Barta's bound for the XXZ model on a 12-site fragment of the kagome lattice

For 12 spins 1/2, H = Σ (−SᵢˣSⱼˣ − SᵢʸSⱼʸ + 0.5 SᵢᶻSⱼᶻ) over 16 bonds: 1–2, 1–3, 2–3, 3–4, 3–5, 4–5, 4–6, 5–7, 6–8, 7–9, 8–9, 8–10, 9–10, 10–11, 10–12, 11–12. Bound the lowest energy E with total Sᶻ = 0, and the step from E to the lowest energy with Sᶻ = 1.

Bounds are rounded outwards (lower ones down, upper ones up) unless marked “about”, and the stars' minima are rounded down. Errors and the step's range come from the printed bounds.

Every exchange element is −1/2, though the graph has odd loops, so E ≥ min Hψ/ψ for any ψ > 0 on the 924 configurations with 6 spins down. If a counts antiparallel bonds, ψ = 1 has Hψ/ψ = 2 − 0.75a. As a is at most 12 and averages 16×2×6×6/(12×11) = 96/11, −7 ≤ E ≤ −4.545.

Take ψ = tᵃ with t = 1.22. Exchanging an antiparallel bond's spins adds −½t^(the change in a) to the diagonal energy. The worst configuration at each a:
a | configurations | down spins of the worst | Hψ/ψ
12 | 44 | {1,4,5,8,9,11} | −1 − ½(2 + 8t⁻¹ + 2t⁻²) ≥ −5.951
11 | 120 | {1,3,6,7,8,11} | −0.75 − ½(2t + 4 + 4t⁻¹ + t⁻²) ≥ −5.946
10 | 184 | {1,5,6,7,8,11} | −0.5 − ½(4t + 6) ≥ −5.940
9 | 176 | {1,3,4,8,9,10} | −0.25 − ½(t³ + 2t² + 2t + 3 + t⁻¹) ≥ −5.777
8 | 174 | {3,4,5,8,9,10} | −½(4t² + 4t) ≥ −5.417
7 | 120 | {1,4,6,8,9,10} | 0.25 − ½(t³ + 3t² + t + 2) ≥ −4.501
6 | 56 | {1,2,6,7,8,9} | 0.5 − ½(4t³ + 2t²) ≥ −4.621
5 | 32 | {1,3,4,5,6,8} | 0.75 − ½(2t³ + 2t² + 1) ≥ −3.055
4 | 14 | {4…9} | 1 − ½(4t³) ≥ −2.632
2 | 4 | {1…6} | 1.5 − ½(2t³) ≥ −0.316
So E ≥ −5.951. Raising t worsens the row a = 10, and lowering it a = 12. Numerically, those values of a hold 28% and 21% of the true state's weight.

For comparison, a star of d bonds with Sᶻ = m has its lowest level at −Δ/4 − ½√((d+1)²/4 + (Δ² − 1)m²) if |m| ≤ (d − 1)/2, where Δ = 0.5 is the zz coupling. Its polarized states, at Δd/4, lie higher. H is half the sum of the stars of 2, 3 and 4 bonds around every site, with the minima −0.125 − ½√(1.5² − 0.75×0.5²), −0.125 − 4/4 and −0.125 − ½√(2.5² − 0.75×0.5²), so E ≥ ½(−6×0.844 − 4×1.125 − 2×1.357) = −6.139.

The eigenvector certifies −5.45673 ≤ E ≤ −5.45672. Barta's and Rayleigh's bounds, each optimized, with parameters counted after symmetry and errors relative to that upper end:
  tᵃ (1 parameter): −5.944 (8.9%) and −5.329 (2.3%)
  a factor per bond (5 parameters): −5.799 (6.3%) and −5.404 (0.97%)
  + pairs at distance 2 (9 parameters): −5.552 (1.7%) and −5.4531 (0.066%)
  + all pairs (13 parameters): −5.496 (0.72%) and −5.45601 (0.013%)
Rayleigh's best t is about 1.403, and at its unrounded value Barta's bound is about −7.0.

With 5 spins down, such functions give [−5.356, −5.28179]. So by them alone the step lies between −5.356 + 5.45601 = 0.10001 and −5.28179 + 5.496 = 0.21421. That sector's eigenvector certifies [−5.28249, −5.28248], and the two eigenvectors narrow the difference to [0.17423, 0.17425].